An SU(N) antiferromagnet on a graph of seven sites and 13 bonds

Each site has one of N colours A, B, …, and Pᵢⱼ swaps two sites. Enclose the lowest eigenvalue E₀ of
  (a) H = P₁₂ + P₁₃ + P₁₄ + 3P₁₅ + P₂₅ + 3P₂₆ + P₃₄ + 3P₃₅ + P₃₆ + P₄₆ + P₄₇ + P₅₆ + P₆₇, with N = 4
  (b) H = 3P₁₂ + P₁₃ + 3P₁₄ + P₁₅ + P₂₅ + 3P₂₆ + P₃₄ + 3P₃₅ + P₃₆ + 3P₄₆ + P₄₇ + 3P₅₆ + P₆₇, with N = 3
  (c) H = P₁₂ + 4P₁₃ + 2P₁₄ + 2P₁₅ + 4P₂₅ + P₂₆ + 2P₃₄ + 4P₃₅ + 2P₃₆ + 2P₄₆ + 2P₄₇ + 2P₅₆ + 2P₆₇, with N = 3

Bounds are rounded outwards (lower ones down, upper ones up). Percentages come from the rounded numbers as printed.

(a) Each swap is ±1, so E₀ ≥ −19. A group of sites is classified by Young diagrams of at most N rows, written by their row lengths. The sum of the swaps of a new site with the group equals the content of the new box, its column minus its row (Jucys and Murphy). Too few colours forbid the lowest contents. The swaps of two new sites with a group add up to their two contents minus their own swap, which must be 1 if their boxes share a row and −1 if they share a column. Split H into the left sides of
  P₁₂ + P₂₅ + P₂₆ + P₁₃ + P₃₅ + P₃₆ ≥ −4: adding 2 and 3 to {1, 5, 6} gives at least 1 − 3 − 1 from (1, 1, 1), −2 − 3 + 1 from (2, 1), −1 + 0 − 1 from (3)
  P₁₄ + P₃₄ + P₄₆ + P₁₅ + P₃₅ + P₅₆ ≥ −4: adding 4 and 5 to {1, 3, 6} gives at least 1 − 3 − 1 from (1, 1, 1), −2 − 3 + 1 from (2, 1), −1 + 0 − 1 from (3)
  2P₁₅ + 2P₂₆ + P₃₅ + P₄₇ + P₆₇ ≥ −7
The shared terms add up: 2 + 1 = 3 for P₁₅, P₂₆; 1 + 1 + 1 = 3 for P₃₅. So E₀ ≥ −15.

For an upper bound, take the antisymmetric states of colours ACD on sites 1, 3 and 5; ABCD on sites 2, 4, 6 and 7. A swap is −1 within a group, and between groups its mean is the chance that the two colours agree. So ⟨H⟩ = 1/4 − 1 + 1/4 + 3·(−1) + 1/4 + 3·(−1) + 1/4 + 3·(−1) + 1/4 − 1 − 1 + 1/4 − 1 = −23/2 = −11.5.

Hence −15 ≤ E₀ ≤ −11.5, a gap of 22% of the trial energy's depth below the spectrum's mean (at 19/4).

(b) Each swap is ±1, so E₀ ≥ −25. Split H into the left sides of
  (2/3)(P₁₂ + P₁₃ + P₂₅ + P₃₅) ≥ −4/3: adding 1 and 5 to {2, 3} gives at least 1 − 2 − 1 from (1, 1), −1 + 0 − 1 from (2)
  P₁₂ + P₁₄ + P₂₆ + P₄₆ ≥ −2: adding 1 and 6 to {2, 4} gives at least 1 − 2 − 1 from (1, 1), −1 + 0 − 1 from (2)
  (1/3)(P₁₂ + P₁₃ + P₁₄) ≥ −2/3: site 1's box has content at least 1 − N = −2
  P₁₂ + P₁₄ + P₁₅ + P₂₆ + P₄₆ + P₅₆ ≥ −3: adding 1 and 6 to {2, 4, 5} gives at least 1 + 2 − 1 from (1, 1, 1), 0 − 2 − 1 from (2, 1), −1 + 0 − 1 from (3)
  (2/3)(P₃₄ + P₃₅ + P₄₆ + P₅₆) ≥ −4/3: adding 3 and 6 to {4, 5} gives at least 1 − 2 − 1 from (1, 1), −1 + 0 − 1 from (2)
  (1/3)(P₁₄ + P₃₄ + P₄₇) ≥ −2/3: site 4's box has content at least −2
  (1/3)(P₁₄ + P₄₆ + P₄₇) ≥ −2/3: site 4's box has content at least −2
  (1/3)(P₂₅ + P₃₅ + P₅₆) ≥ −2/3: site 5's box has content at least −2
  P₂₆ + P₃₆ + P₅₆ + P₆₇ ≥ −2: site 6's box has content at least −2
  (4/3)P₃₅ + (1/3)P₄₇ ≥ −5/3
Here 4/3 + 2/3 + 2/3 + 1/3 = 3 for P₃₅; 1/3 + 1/3 + 1/3 = 1 for P₄₇; 2/3 + 1 + 1/3 + 1 = 3 for P₁₂; 2/3 + 1/3 = 1 for P₁₃, P₂₅, P₃₄; 1 + 1/3 + 1 + 1/3 + 1/3 = 3 for P₁₄; 1 + 1 + 1 = 3 for P₂₆; 1 + 1 + 2/3 + 1/3 = 3 for P₄₆; 1 + 2/3 + 1/3 + 1 = 3 for P₅₆. So E₀ ≥ −14.

For an upper bound, take the antisymmetric states of colours ABC on sites 1, 2 and 4; ABC on sites 3, 5 and 6; B on site 7. So ⟨H⟩ = 3·(−1) + 1/3 + 3·(−1) + 1/3 + 1/3 + 3·(1/3) + 1/3 + 3·(−1) − 1 + 3·(1/3) + 1/3 + 3·(−1) + 1/3 = −9.

Hence −14 ≤ E₀ ≤ −9, a gap of 29% of the trial energy's depth below the spectrum's mean (at 25/3). Numerically (uncertified) E₀ ≈ −11.7657, so the upper bound has 55% of the slack.

(c) Each swap is ±1, so E₀ ≥ −30. Split H into the left sides of
  P₁₂ + P₁₃ + P₂₅ + P₃₅ ≥ −2: adding 1 and 5 to {2, 3} gives at least 1 − 2 − 1 from (1, 1), −1 + 0 − 1 from (2)
  (1/2)(P₁₃ + P₁₄ + P₃₆ + P₄₆) ≥ −1: adding 1 and 6 to {3, 4} gives at least 1 − 2 − 1 from (1, 1), −1 + 0 − 1 from (2)
  P₂₅ + P₂₆ + P₃₅ + P₃₆ ≥ −2: adding 2 and 3 to {5, 6} gives at least 1 − 2 − 1 from (1, 1), −1 + 0 − 1 from (2)
  (1/2)(P₃₄ + P₃₆ + P₄₇ + P₆₇) ≥ −1: adding 3 and 7 to {4, 6} gives at least 1 − 2 − 1 from (1, 1), −1 + 0 − 1 from (2)
  (3/2)(P₁₄ + P₃₄ + P₄₆ + P₄₇) ≥ −3: site 4's box has content at least −2
  2(P₁₅ + P₂₅ + P₃₅ + P₅₆) ≥ −4: site 5's box has content at least −2
  (5/2)P₁₃ + (3/2)P₆₇ ≥ −4
Here 5/2 + 1 + 1/2 = 4 for P₁₃; 3/2 + 1/2 = 2 for P₆₇; 1 + 1 + 2 = 4 for P₂₅, P₃₅; 1/2 + 3/2 = 2 for P₁₄, P₄₆, P₃₄, P₄₇; 1/2 + 1 + 1/2 = 2 for P₃₆. So E₀ ≥ −17.

For an upper bound, take the antisymmetric states of colours ABC on sites 1, 3 and 5; A on site 2; ABC on sites 4, 6 and 7. So ⟨H⟩ = 1/3 + 4·(−1) + 2·(1/3) + 2·(−1) + 4·(1/3) + 1/3 + 2·(1/3) + 4·(−1) + 2·(1/3) + 2·(−1) + 2·(−1) + 2·(1/3) + 2·(−1) = −34/3 ≤ −11.3333.

Hence −17 ≤ E₀ ≤ −11.3333, a gap of 27% of the trial energy's depth below the spectrum's mean (at 10). Numerically E₀ ≈ −14.4736, so the upper bound has 55% of the slack.